A sum of squares for three coupled anharmonic coordinates

(a) A particle in three dimensions has H = −∇² + V with V = x²y²/2 + y⁴ + 9z⁴ + 9x² − yz/4 (ħ²/2m = 1). E₀ is its lowest energy. Enclose E₀ between a sum of squares and a Gaussian.
(b) As in (a), with V = x²y²/2 + y⁴ + 9z⁴ + 9x² − yz.
(c) As in (a), with V = x²y²/2 + y⁴ + 9z⁴ + 9x² − 9yz.

Bounds are rounded outwards (lower ones down, upper ones up). Gaps and percentages come from the rounded numbers as printed.

(a) For any real vector field W, H = ΣAᵢ†Aᵢ + U with Aᵢ = ∂ᵢ + Wᵢ and U = V + div W − |W|². So E₀ ≥ min U.

W = (3x/2, 3y/2, 3z/2) has div W = 9/2 and |W|² = 9x²/4 + 9y²/4 + 9z²/4, so
  U = x²y²/2 + y⁴ + 9z⁴ + 27x²/4 − 9y²/4 − yz/4 − 9z²/4 + 9/2
    = (y² − z²/2 − 9/8)² + (35/4)(z² − 1/4)² + x²y²/2 + (yz − 1/8)² + 27x²/4 + z² + 171/64
and E₀ ≥ 171/64 > 2.671.

W = (3x, y, 2z) has div W = 6 and |W|² = 9x² + y² + 4z², so
  U = x²y²/2 + y⁴ + 9z⁴ − y² − yz/4 − 4z² + 6
    = (y² − z²/8 − 1/2)² + (575/64)(z² − 28/115)² + x²y²/2 + (1/4)(yz − 1/2)² + z²/4 + 1897/368
and E₀ ≥ 1897/368 > 5.154.

W = (3x, y − z/20, 2z − y/20) has div W = 6 and |W|² = 9x² + 401y²/400 − 3yz/10 + 1601z²/400, so
  U = x²y²/2 + y⁴ + 9z⁴ − 401y²/400 + yz/20 − 1601z²/400 + 6
    = (y² − z²/40 − 81/160)² + (14399/1600)(z² − 1179/5236)² + x²y²/2 + (1/20)(yz + 1/4)² + (1/100)(y + 5z/4)² + 3z²/320 + 100613/19040
and E₀ ≥ 100613/19040 > 5.284.

Upper bound. Let ψ² be Gaussian with covariance C = [[α, 0, 0], [0, β, κ], [0, κ, δ]] and mean 0, so that its kinetic energy is tr C⁻¹/4. Here ⟨V⟩ = αβ/2 + 3β² + 27δ² + 9α − κ/4. With α = 1/6, β = 1/3, δ = 1/6 and κ = 0, E₀ ≤ (3/2 + 3/4 + 3/2) + (1/36 + 1/3 + 3/4 + 3/2) = 229/36 < 6.362.

So 5.284 ≤ E₀ ≤ 6.362, a gap of 17% of the zero-point energy (6.30). Numerically (uncertified) E₀ ≈ 6.2952. On the same scale the lower bounds 2.671, 5.154 and 5.284 miss it by 58%, 18% and 16%, and the upper by 1.1%.

(b) W = (x, y, z) has div W = 3 and |W|² = x² + y² + z², so
  U = x²y²/2 + y⁴ + 9z⁴ + 8x² − y² − yz − z² + 3
    = (y² − z²/2 − 1/2)² + (35/4)(z² − 3/35)² + x²y²/2 + (yz − 1/2)² + 8x² + 341/140
and E₀ ≥ 341/140 > 2.435.

W = (3x, y, 2z) has div W = 6 and |W|² = 9x² + y² + 4z², so
  U = x²y²/2 + y⁴ + 9z⁴ − y² − yz − 4z² + 6
    = (y² − z²/2 − 1/2)² + (35/4)(z² − 9/35)² + x²y²/2 + (yz − 1/2)² + 689/140
and E₀ ≥ 689/140 > 4.921.

W = (3x, y − z/6, 2z − y/6) has div W = 6 and |W|² = 9x² + 37y²/36 − yz + 145z²/36, so
  U = x²y²/2 + y⁴ + 9z⁴ − 37y²/36 − 145z²/36 + 6
    = (y² − z²/3 − 37/72)² + (80/9)(z² − 59/240)² + x²y²/2 + 2y²z²/3 + 44917/8640
and E₀ ≥ 44917/8640 > 5.198.

Upper bound. Here ⟨V⟩ = αβ/2 + 3β² + 27δ² + 9α − κ. With α = 1/6, β = 1/3, δ = 1/6 and κ = 0, E₀ ≤ (3/2 + 3/4 + 3/2) + (1/36 + 1/3 + 3/4 + 3/2) = 229/36 < 6.362.

So 5.198 ≤ E₀ ≤ 6.362, a gap of 18% of the zero-point energy (6.33). Numerically (uncertified) E₀ ≈ 6.2883. On the same scale the lower bounds 2.435, 4.921 and 5.198 miss it by 61%, 22% and 17%, and the upper by 1.2%.

(c) W = (x, y, z) has div W = 3 and |W|² = x² + y² + z², so
  U = x²y²/2 + y⁴ + 9z⁴ + 8x² − y² − 9yz − z² + 3
    = (y² − 3z²/2 − 1)² + (27/4)(z² − 14/27)² + x²y²/2 + 3(yz − 1)² + 8x² + (y − 3z/2)² + 3z²/4 − 76/27
and E₀ ≥ −76/27 > −2.82.

W = (3x, 0, z) has div W = 4 and |W|² = 9x² + z², so
  U = x²y²/2 + y⁴ + 9z⁴ − 9yz − z² + 4
    = (y² − 2z² − 1/2)² + 5(z² − 3/5)² + x²y²/2 + 4(yz − 3/4)² + (y − 3z/2)² + 3z²/4 − 3/10
and E₀ ≥ −3/10 = −0.3.

W = (3x, y − 4z/3, 7z/3 − 4y/3) has div W = 19/3 and |W|² = 9x² + 25y²/9 − 80yz/9 + 65z²/9, so
  U = x²y²/2 + y⁴ + 9z⁴ − 25y²/9 − yz/9 − 65z²/9 + 19/3
    = (y² − z²/8 − 25/18)² + (575/64)(z² − 436/1035)² + x²y²/2 + (1/4)(yz − 2/9)² + 5212/1863
and E₀ ≥ 5212/1863 > 2.79.

Upper bound. Here ⟨V⟩ = αβ/2 + 3β² + 27δ² + 9α − 9κ. With α = 1/5, β = 2/5, δ = 1/5 and κ = 1/10, E₀ ≤ (5/4 + 5/7 + 10/7) + (1/25 + 12/25 + 27/25 + 9/5 − 9/10) = 165/28 < 5.90.

So 2.79 ≤ E₀ ≤ 5.90, a gap of 35% of the zero-point energy (8.91). Numerically (uncertified) E₀ ≈ 5.532. On the same scale the lower bounds −2.82, −0.30 and 2.79 miss it by 94%, 65% and 31%, and the upper by 4.1%.